Which solvable potential comes closest to the field of a Gaussian charge?

In the continuum in three dimensions, H = −½∇² + V(r) in atomic units, with V(r) = −erf(0.5r)/r. With n radial nodes, bound the levels (n = 0, ℓ = 0), (n = 0, ℓ = 1), (n = 1, ℓ = 0) and (n = 1, ℓ = 1) by pointwise comparison with solvable potentials. Errors, in brackets, are relative to the binding energy.

Bounds are rounded outwards (lower ones down, upper ones up). Errors and the gap come from the printed numbers.

Let U be V plus the centrifugal term. If U − W ≥ c everywhere, min–max puts each level above c plus W's level, and U − W ≤ c puts it below. Each c is proved in interval arithmetic, for rounded parameters. Only some of the forms tried are listed. On each side the last is the best, leaving aside any that barely improves on a simpler one. Errors are measured from the middle of the node count's interval.

For n = 0, ℓ = 0, U = −erf(0.5r)/r, and a validated node count gives −0.23708 < E < −0.23707.
- The Coulomb form, W = ½[s(s − 1)/r² − b/r], has the level ½[−b²/(2n + 2s)²]. With s = 1 and b = 0.939: W = −0.4695/r and U − W ≥ −0.1872, tightest at r ≈ 2.1. Adding ½[−(0.939/2)²] ≈ −0.1102 gives E ≥ −0.298 (26%).
- The Pöschl–Teller form, W = ½[α²s(s − 1)/sinh²(αr) − α²b(b + 1) sech²(αr)], has the level ½[−α²(b − s − 2n)²] if b > s + 2n. With α = 0.33, s = 0.99 and b = 2.3: W = −0.000539055/sinh²(0.33r) − 0.4132755 sech²(0.33r) and U − W ≥ −0.14595, tightest at r ≈ 3.8. Adding ½[−(0.33·1.31)²] ≈ −0.09344 gives E ≥ −0.2394 (0.98%).
- From below, the search found no gain from moving s away from 1 in the Coulomb form.
- Kratzer, with s = 1.88 and b = 2.61: W = 0.8272/r² − 1.305/r and U − W ≤ 0.0288, tightest at r ≈ 1.6 and 5.4. Adding ½[−(2.61/3.76)²] ≈ −0.2409 gives E ≤ −0.212 (11%).
- Pöschl–Teller, with α = 0.25, s = 1 and b = 3.66: W = −0.5329875 sech²(0.25r) and U − W ≤ 0, tightest at r ≈ 2.4 and ∞. Adding ½[−(0.25·2.66)²] ≈ −0.2211 gives E ≤ −0.221 (6.8%).
The gap is 7.8%. This is how far the two best curves lie from U:
r | 0.74 | 1.6 | 2.8 | 4.5 | 6.8
probability inside r | 2% | 16% | 50% | 85% | 98%
Pöschl–Teller, below | 0.0049 | 0.0004 | 0.0007 | 0.0009 | 0.0171
Pöschl–Teller, above | 0.0243 | 0.0078 | 0.0018 | 0.0380 | 0.0804

For n = 0, ℓ = 1, U = −erf(0.5r)/r + 1/r², and a validated node count gives −0.11377 < E < −0.11376.
- Coulomb, with s = 2 and b = 1.93: W = 1/r² − 0.965/r and U − W ≥ −0.0077, tightest at r ≈ 4.2. Adding ½[−(1.93/4)²] ≈ −0.1164 gives E ≥ −0.125 (9.9%).
- Pöschl–Teller, with α = 0.25, s = 1.77 and b = 2.67: W = 0.042590625/sinh²(0.25r) − 0.306215625 sech²(0.25r) and U − W ≥ −0.09332, tightest at r ≈ 2.5 and 6.6. Adding ½[−(0.25·0.9)²] ≈ −0.02531 gives E ≥ −0.1187 (4.3%).
- The oscillator form, W = ½[s(s − 1)/r² + b²r²], has the level ½[b(4n + 2s + 1)]. With s = 2 and b = 0.0627: W = 1/r² + 0.001965645r² and U − W ≤ −0.2367, tightest at r ≈ 6.3. Adding ½[0.0627·5] ≈ 0.1568 gives E ≤ −0.079 (31%).
- Pöschl–Teller, with α = 0.16, s = 2 and b = 4.71: W = 0.0256/sinh²(0.16r) − 0.34424448 sech²(0.16r) and U − W ≤ 0.0002, tightest at r ≈ 4.9 and ∞. Adding ½[−(0.16·2.71)²] ≈ −0.0940 gives E ≤ −0.093 (18%).
- Kratzer, with s = 2.48 and b = 2.62: W = 1.8352/r² − 1.31/r and U − W ≤ 0.0288, tightest at r ≈ 1.6 and 5.4. Adding ½[−(2.62/4.96)²] ≈ −0.13951 gives E ≤ −0.1107 (2.7%).

For n = 1, ℓ = 0, U = −erf(0.5r)/r, and a validated node count gives −0.08545 < E < −0.08544.
- Coulomb, with s = 1 and b = 1.93: W = −0.965/r and U − W ≥ −0.00763, tightest at r ≈ 4.2. Adding ½[−(1.93/4)²] ≈ −0.11640 gives E ≥ −0.1241 (45%).
- Pöschl–Teller, with α = 0.23, s = 0.92 and b = 3.54: W = −0.00194672/sinh²(0.23r) − 0.42509382 sech²(0.23r) and U − W ≥ −0.08483, tightest at r ≈ 1.2 and 8.8. Adding ½[−(0.23·0.62)²] ≈ −0.01017 gives E ≥ −0.0950 (11%).
- Oscillator, with s = 1 and b = 0.0236: W = 0.00027848r² and U − W ≤ −0.12341, tightest at r ≈ 12. Adding ½[0.0236·7] ≈ 0.08260 gives E ≤ −0.0408 (52%).
- Pöschl–Teller, with α = 0.092, s = 1 and b = 6.49: W = −0.2057179432 sech²(0.092r) and U − W ≤ 0.00015, tightest at r ≈ 8.4 and ∞. Adding ½[−(0.092·3.49)²] ≈ −0.051546 gives E ≤ −0.0513 (40%).
- Kratzer, with s = 1.72 and b = 2.25: W = 0.6192/r² − 1.125/r and U − W ≤ 0.00631, tightest at r ≈ 9.9. Adding ½[−(2.25/5.44)²] ≈ −0.08553 gives E ≤ −0.0792 (7.3%).

For n = 1, ℓ = 1, U = −erf(0.5r)/r + 1/r², and a validated node count gives −0.05193 < E < −0.05192.
- Pöschl–Teller, with α = 0.15, s = 1.49 and b = 4.18: W = 0.008213625/sinh²(0.15r) − 0.2435895 sech²(0.15r) and U − W ≥ −0.05279, tightest at r ≈ 2.6 and 13. Adding ½[−(0.15·0.69)²] ≈ −0.00536 gives E ≥ −0.0582 (12%).
- Coulomb, with s = 2 and b = 2: W = 1/r² − 1/r and U − W ≥ 0, tightest at r = ∞. Adding ½[−(2/6)²] ≈ −0.05556 gives E ≥ −0.0556 (7.1%).
- Oscillator, with s = 2 and b = 0.0112: W = 1/r² + 0.00006272r² and U − W ≤ −0.07508, tightest at r ≈ 20. Adding ½[0.0112·9] ≈ 0.05040 gives E ≤ −0.0246 (53%).
- Pöschl–Teller, with α = 0.053, s = 2 and b = 8.64: W = 0.002809/sinh²(0.053r) − 0.1169802432 sech²(0.053r) and U − W ≤ 0.00003, tightest at r ≈ 15 and ∞. Adding ½[−(0.053·4.64)²] ≈ −0.03024 gives E ≤ −0.0302 (42%).
- Kratzer, with s = 2.35 and b = 2.19: W = 1.58625/r² − 1.095/r and U − W ≤ 0.00385, tightest at r ≈ 12. Adding ½[−(2.19/6.7)²] ≈ −0.05342 gives E ≤ −0.0495 (4.7%).

By these comparisons, the step from (n = 0, ℓ = 1) up to (n = 1, ℓ = 0) is between 0.015 and 0.040, which proves their order.